Band bottom of a hexagonal array of quantum dots with space group P6₃/mmc

A particle in the infinite continuum has H = −∇²/(4π²) + V. The cell is spanned by two unit vectors 120° apart and a perpendicular one of length 1. With centres in fractional coordinates, V = −0.5 in balls of radius 0.31 centred at (1/3, 2/3, 1/4) and (2/3, 1/3, 3/4); and V = 0 elsewhere. Bound its least energy E₀.

Bounds are rounded outwards (lower ones down, upper ones up), and each term in a sum's upper bound is rounded up. Percentage widths come from the printed numbers.

The balls fill f = 2×(4π/3)×0.31³/(√3/2) ≈ 0.288186 of the cell. So ⟨V⟩ ≈ −0.144093, its variance is σ² ≈ 0.05128, and −0.5 ≤ E₀ ≤ −0.1440. Wave vectors are listed in the reciprocal basis, so exp(2πi G·r) is periodic for integers G = (h, j, l), and |G|² = (4/3)[h² + hj + j² + 0.75l²]. The ground state is periodic, and every wave but the constant has kinetic energy t = |G|² ≥ 1. Temple's bound is ⟨V⟩ − σ²/(1 − 0.5 − ⟨V⟩) ≥ −0.2238. Capping all those t at 1 lowers H to 1 + V minus the projector on the constant. So E is a lower bound if 1 + V − E is positive, with harmonic mean at least 1. At E = −0.2046 that mean is 1/(0.288186/0.7046 + 0.711814/1.2046) ≈ 1.00008.

The Fourier coefficients are V(G) = V f F S, where F = 3(sin x − x cos x)/x³ at x = 2π|G| × radius, and S is the mean of exp(−2πi G·r) over the centres. Let w sum |V(G)|² over a set of equivalent G, so that by Parseval the w total σ². Among the first shells, it vanishes for (0, 0, 1) and (1, 1, 1). Off the constant, H ≥ t − 0.5, so by the Schur complement any E below 0.5 with Σ w/(t − 0.5 − E) ≤ ⟨V⟩ − E is a lower bound. Try E = −0.1693, with F and w calculated from unrounded values:

G | count | t | x | F | S | w | w/(t − 0.3307) ≤
(1, 0, 0) | 6 | 4/3 | 2.25 | 0.577 | −0.5 | 0.01038 | 0.01036
(1, 0, 1) | 12 | 7/3 | 2.98 | 0.353 | −0.866 | 0.023295 | 0.01164
(1, 1, 0) | 6 | 4 | 3.90 | 0.109 | 1 | 0.00149 | 0.00041
(0, 0, 2) | 2 | 4 | 3.90 | 0.109 | −1 | 0.000497 | 0.00014
(2, 0, 0) | 6 | 16/3 | 4.50 | −0.0007 | −0.5 | 1.51×10⁻⁸ | 0.00001
(1, 0, 2) | 12 | 16/3 | 4.50 | −0.0007 | 0.5 | 3.02×10⁻⁸ | 0.00001

The remaining 0.01562, or 30% of σ², has t ≥ 19/3 and adds at most 0.00261. The total, 0.02518, is under ⟨V⟩ − E ≥ 0.02520, so E₀ ≥ −0.1693, which beats −0.2046.

In real space, cut out a ball of radius 0.381 around each dot, with a free (Neumann) wall, which can only lower the energy. These don't overlap, and H ≥ 0 between them. At E = −0.2795 the radial solution sin(qr)/r has q ≈ 2.950, no node, and u′/u ≈ −0.954 at r = 0.31. The outer solution, with decay rate 3.322 and no slope at the wall, has the lower value −0.955 there. Joined, they make a positive u with Hu ≥ Eu, so E₀ ≥ −0.2795, which is no better than −0.1693.

Now keep all waves below t = Λ, and write [g] for a function's matrix in them. Schur's bound subtracts ([V²] − [V]²)/(Λ − 0.5 − E) from [V]. Capping the kinetic energy at Λ replaces [V] by [1/(Λ + V − E)]⁻¹ − Λ + E, since a positive g is at least [1/g]⁻¹. Either way, E is a lower bound if t plus that matrix has no eigenvalue below E.

waves | Λ | Ritz (upper) | Schur | capped | width/(⟨V⟩ − E₀) | time
1 | 1 | −0.144 | −0.216 | −0.205 | 295% | 2 ms
21 | 4 | −0.1630 | −0.1685 | −0.1681 | 25% | 3 ms
59 | 19/3 | −0.1638 | −0.1666 | −0.1665 | 13% | 6 ms
145 | 12 | −0.16456 | −0.16542 | −0.16540 | 4.1% | 20 ms
405 | 25 | −0.16469 | −0.16501 | −0.16501 | 1.5% | 0.2 s
1057 | 44 | −0.16476 | −0.16490 | −0.16489 | 0.63% | 2.3 s

So −0.16489 ≤ E₀ ≤ −0.16476. The table's percentages take ⟨V⟩ − E₀ as 0.020667. From 145 waves on, the width falls about as Λ^−1.4. The Ritz state has kinetic energy 0.022, and 37% of its weight in the balls, which fill 29%.

Second-order perturbation theory has Σw/t ≈ 0.00779 + 0.00998 + 0.00037 + 0.00012 + 3×10⁻⁹ + 6×10⁻⁹, plus at most 0.00247. Its energy, in [−0.1649, −0.1623], isn't placed on either side of E₀ by these bounds.

At other strengths:

V scaled by | ⟨V⟩ | capped, one wave | E₀ from 405 waves
−1 | 0.1441 | 0.1031 | [0.12631, 0.12657]
0.25 | −0.0360 | −0.0394 | [−0.03726, −0.03724]
1 | −0.1441 | −0.2046 | [−0.16501, −0.16469]
4 | −0.5764 | −1.4091 | [−0.9502, −0.9450]